Order of two Bloch levels at Γ in a hexagonal lattice with plane group p3m1

A particle in the infinite continuum has H = −∇² + V, with

V = 0.2 C₁ + 0.1 C₂
C₁ = sin x − sin y − sin(x − y)
C₂ = cos 2x + cos 2y + cos(2x − 2y)

The coordinates are the phases bᵢ·r of the cell's reciprocal basis, so ∇² = ∂x² + ∂x∂y + ∂y², with energies in units of ħ²b₁²/2m. Reciprocal vectors G = (h, j) have integer entries, and |G|² = h² + hj + j².

At Bloch vector k = (0, 0), sector A is even under (x, y) → (−x + y, y) and (−y, −x). Sector B is even under (−x + y, −x), and odd under (−x + y, y). Bound their lowest levels, E_A and E_B, and Δ = E_B − E_A.

Bounds are rounded outwards (lower ones down, upper ones up). Percentages, and bounds on Δ for this V, come from the printed numbers.

Term by term V ≥ −(0.2×3 + 0.1×3) = −0.9, and subdividing the cell proves V ≥ v = −0.67.

Sector A has symmetrized waves of kinetic energy 0, 1, 1, …, of which seven are needed.

function | kinetic energy t | mean square
f₁ = 1 | 0 | 1
f₂ = cos x + cos y + cos(x − y) | 1 | 3/2
f₃ = sin x − sin y − sin(x − y) | 1 | 3/2
f₄ = cos(2x − y) + cos(x − 2y) + cos(x + y) | 3 | 3/2
f₅ = cos 2x + cos 2y + cos(2x − 2y) | 4 | 3/2
f₆ = sin(3x − 2y) − sin(3x − y) + sin(2x − 3y) − sin(2x + y) − sin(x − 3y) + sin(x + 2y) | 7 | 3
f₇ = sin 3x − sin 3y − sin(3x − 3y) | 9 | 3/2

C₁f₁ = f₃
C₂f₁ = f₅
Vf₁ = 0.2 f₃ + 0.1 f₅
C₁f₃ = (3/2) f₁ − f₂ + f₄ − (1/2) f₅
C₂f₃ = −(1/2) f₃ + (1/2) f₆ + (1/2) f₇
Vf₃ = 0.3 f₁ − 0.2 f₂ − 0.05 f₃ + 0.2 f₄ − 0.1 f₅ + 0.05 f₆ + 0.05 f₇

So f₁ has energy θ = 0, and squared couplings (after normalization) w₃ = 0.2²×(3/2) = 0.06 and w₅ = 0.1²×(3/2) = 0.015. Orthogonal to f₁ and f₃, H ≥ t + v ≥ 1 − 0.67 = 0.33. So E = −0.073 is a lower bound if the Schur complement of H − E on f₁ and f₃ is nonnegative. Each other function lowers that by at most the product of its couplings over t + v − E, which leaves [[a, b], [b, c]], with
a = 0.073 − 0.015/3.403 ≥ 0.0685
c = 1.5345 − 0.06/0.403 − 0.06/2.403 − 0.015/3.403 − 0.0075/6.403 − 0.00375/8.403 ≥ 1.3546
|b| = |0.3 + 0.015/3.403| ≤ 0.3045
As a > 0 and ac ≥ b², E_A ≥ −0.073. From above, f₁ + u f₃ has energy (0.6 u + 1.425 u²)/(1 + 1.5 u²), and u = −0.2 gives E_A ≤ −0.059.

Sector B starts at t = 3, 7, 7, …, of which eight are needed.

function | t | mean square
g₁ = sin(2x − y) − sin(x − 2y) − sin(x + y) | 3 | 3/2
g₂ = cos(3x − 2y) − cos(3x − y) − cos(2x − 3y) + cos(2x + y) + cos(x − 3y) − cos(x + 2y) | 7 | 3
g₃ = sin(3x − 2y) + sin(3x − y) − sin(2x − 3y) − sin(2x + y) − sin(x − 3y) − sin(x + 2y) | 7 | 3
g₄ = sin(4x − 2y) − sin(2x − 4y) − sin(2x + 2y) | 12 | 3/2
g₅ = cos(4x − 3y) − cos(4x − y) − cos(3x − 4y) + cos(3x + y) + cos(x − 4y) − cos(x + 3y) | 13 | 3
g₆ = sin(4x − 3y) + sin(4x − y) − sin(3x − 4y) − sin(3x + y) − sin(x − 4y) − sin(x + 3y) | 13 | 3
g₇ = cos(5x − 3y) − cos(5x − 2y) − cos(3x − 5y) + cos(3x + 2y) + cos(2x − 5y) − cos(2x + 3y) | 19 | 3
g₈ = cos(5x − 4y) − cos(5x − y) − cos(4x − 5y) + cos(4x + y) + cos(x − 5y) − cos(x + 4y) | 21 | 3

C₁g₁ = (1/2) g₂
C₂g₁ = −(1/2) g₃ + (1/2) g₆
Vg₁ = 0.1 g₂ − 0.05 g₃ + 0.05 g₆
C₁g₂ = g₁ − (1/2) g₃ + g₄ − (1/2) g₆
C₂g₂ = −(1/2) g₅ − (1/2) g₇ + (1/2) g₈
Vg₂ = 0.2 g₁ − 0.1 g₃ + 0.2 g₄ − 0.05 g₅ − 0.1 g₆ − 0.05 g₇ + 0.05 g₈

Here θ = 3, and w₂ = 0.1²×2 = 0.02, w₃ = 0.05²×2 = 0.005 and w₆ = 0.05²×2 = 0.005. Keeping g₁ and g₂, with E = 2.993 below 7 − 0.67:
a = 0.007 − 0.005/3.337 − 0.005/9.337 ≥ 0.00496
c = 8.014 − 0.02/3.337 − 0.04/8.337 − 0.025/9.337 − 0.005/15.337 − 0.005/17.337 ≥ 7.99991
|b| = |0.2 − 0.01/3.337 + 0.01/9.337| ≤ 0.19808
As a > 0 and ac ≥ b², E_B ≥ 2.993. From above, g₁ + u g₂ has energy (3 + 0.4 u + 14 u²)/(1 + 2 u²), and u = −0.025 gives E_B ≤ 2.9951.

So far 3.052 ≤ Δ ≤ 3.0681, which already puts A lower. Now let P project on a sector's n functions of least kinetic energy, listed above or not. Ritz's upper bound ignores the rest. Schur's lower bound keeps the couplings to them, but lowers V to −0.67 among them. Aronszajn's lowers W = V + 0.67 ≥ 0 to WP(PWP)⁻¹PW, and also bounds the second level, which Temple's inequality needs.

sector | n | Ritz (upper) | Schur | Aronszajn | Temple | (upper − best lower)/splitting | time
A | 1 | 0.00 | −0.14 | −0.12 | −0.23 | 3.9% | 3 ms
A | 3 | −0.0615 | −0.0689 | −0.0686 | −0.0889 | 0.23% | 3 ms
A | 8 | −0.067471 | −0.067504 | −0.067504 | −0.067787 | 0.0011% | 3 ms
B | 1 | 3.0000 | 2.9919 | 2.9920 | 2.9909 | 0.26% | 4 ms
B | 3 | 2.99389 | 2.99329 | 2.99330 | 2.99249 | 0.019% | 3 ms
B | 8 | 2.99334156 | 2.99334110 | 2.99334110 | 2.99333952 | 1.5×10⁻⁵% | 3 ms

Hence 3.06081210 ≤ Δ ≤ 3.06084556, and A is lower. Among all the levels at this k (uncertified), E_A is band 1 and E_B is band 11.

First-order perturbation theory gives Δ = 3. Second order gives 0 − 0.06/1 − 0.015/4 ≈ −0.063750 for A, which is provably too high, by about 0.12% of |Δ|. For B it gives 3 − 0.025/4 − 0.005/10 ≈ 2.993250, which is provably too low, by about 0.0030% of |Δ|.

With λV in place of V, the two unrounded second-order sums predict Δ ≈ 3 + 0.057 λ².

λ | predicted | certified Δ
−1 | 3.06 | [3.05, 3.06]
0.25 | 3.00 | [3.00, 3.01]
0.5 | 3.01 | [3.01, 3.02]
1 | 3.06 | [3.06, 3.07]
2 | 3.23 | [3.24, 3.25]
4 | 3.91 | [3.85, 3.86]